Extinction rate of a population with infection, infection at distance 2 and death by crowding

Each site of an infinite chain is empty (0) or holds a particle (1). Strings of adjacent sites change as follows, with * for any site, which stays as it is:
1 → 0 at rate 1
10 → 11 and 01 → 11 at rate 1 each
1*0 → 1*1 and 0*1 → 1*1 at rate 1.5 each
111 → 101 at rate 1
Bound the gap α above the empty state: the supremum of the rates at which the mean particle number decays exponentially from every finite start.

Bounds are rounded outwards (lower ones down, upper ones up).

Let [w] count the occurrences of a pattern w, with * for any site, and let a prime denote the expected rate of change. Empty sites can be eliminated, as in [10] = [1] − [11]. Then
[1]′ = 4[1] − 2[11] − 3[1*1] − [111]
[11]′ = 2[1] − [11] + 2[1*1] − 7[111] + 3[1**1] − 1.5[1*11] − 1.5[11*1]
[1*1]′ = 3[1] + 2[11] − 5[1*1] − 2[111] + 2[1**1] − [1*11] − [11*1] − 2[1111] + 3[1***1] − 3[1*1*1]
[111]′ = 5[11] + 2[1*1] − 11[111] + 2.5[1*11] + 2.5[11*1] − 7[1111] + 1.5[1**11] − 1.5[1*111] + 1.5[11**1] − 1.5[111*1]

Lower bounds. These equations need not close. It is enough to find a combination F, at least a multiple of the particle number, with F′ ≤ −γF in every finite configuration; then α ≥ γ.
- F = [1] has F′ = 4[1] − 2[11] − 3[1*1] − [111]. On the configurations 1, 11, 101, 111, 1001, 1011, 1101, 1111, −F′/F is −4.00, −3.00, −2.50, −1.33, −4.00, −2.33, −2.33, −0.50. In general −F′ + 4F = 2[11] + 3[101] + 4[111] ≥ 0, which does not show decay.
- F = 2[1] − [11] = [1] + [01] has F′ = 6[1] − 3[11] − 8[1*1] + 5[111] − 3[1**1] + 1.5[1*11] + 1.5[11*1]. On the configurations 1, 11, 101, 111, 1001, 1011, 1101, 1111, −F′/F is −3.00, −3.00, −1.00, −2.25, −2.25, −1.10, −1.10, −1.80. In general −F′ + 3F = 8[101] + 3[111] + 3[1001] + 1.5[1011] + 1.5[1101] ≥ 0, which does not show decay.
- F = 50[1] − 39[11] − 33[1*1] + 30[111] = 8[1] + 9[01] + 33[001] + 3[011] has F′ = 23[1] + 23[11] − 3[1*1] − 41[111] − 183[1**1] + 166.5[1*11] + 166.5[11*1] − 144[1111] − 99[1***1] + 45[1**11] + 99[1*1*1] − 45[1*111] + 45[11**1] − 45[111*1]. On the configurations 1, 11, 101, 111, 1001, 1011, 1101, 1111, −F′/F is −0.46, −1.13, −0.64, −1.03, 1.37, −0.93, −0.93, −1.03. In general −F′ + 1.18F = 0.02[1] + 2.94[001] + 0.04[010] + 1.42[111] + 6[0111] + 216[1001] + 16.5[00010] + 16.5[01000] + 99[10001] + 37.5[10011] + 37.5[11001] + 9[11011] ≥ 0, which does not show decay.

Upper bounds. Ending the process once its particles span more than 3 sites only speeds the decay. The shapes 1, 11, 101, 111 then have the generator G = [[−6,2,3,0], [2,−10,0,5], [2,0,−9,2], [0,2,2,−12]]. The vector f = (26, 13, 12, 6) has −Gf = (94, 48, 44, 22) ≤ 3.70f, so α ≤ 3.70. Widths 2, 4, 6, 9, 12 with f optimized give 5.18, 3.17, 2.37, 1.81, 1.54 (the last in 4 s).

An F with F′ ≥ −γF likewise gives α ≤ γ. Linear programs over the patterns up to each length, verified in integers, give:
length | α ≥ | α ≤ | seconds
1 | fails (≈ −4.0) | 2.00 | 0.3
2 | fails (≈ −3.0) | 0.628 | 0.2
3 | fails (≈ −1.1) | 0.196 | 0.2
4 | fails (≈ −0.67) | 0.0963 | 0.2
5 | fails (≈ −0.43) | 0.0460 | 0.3
6 | fails (≈ −0.30) | 0.0254 | 0.8
8 | fails (≈ −0.16) | 0.00812 | 11

So α ≤ 0.00812, and none of these lower bounds is positive.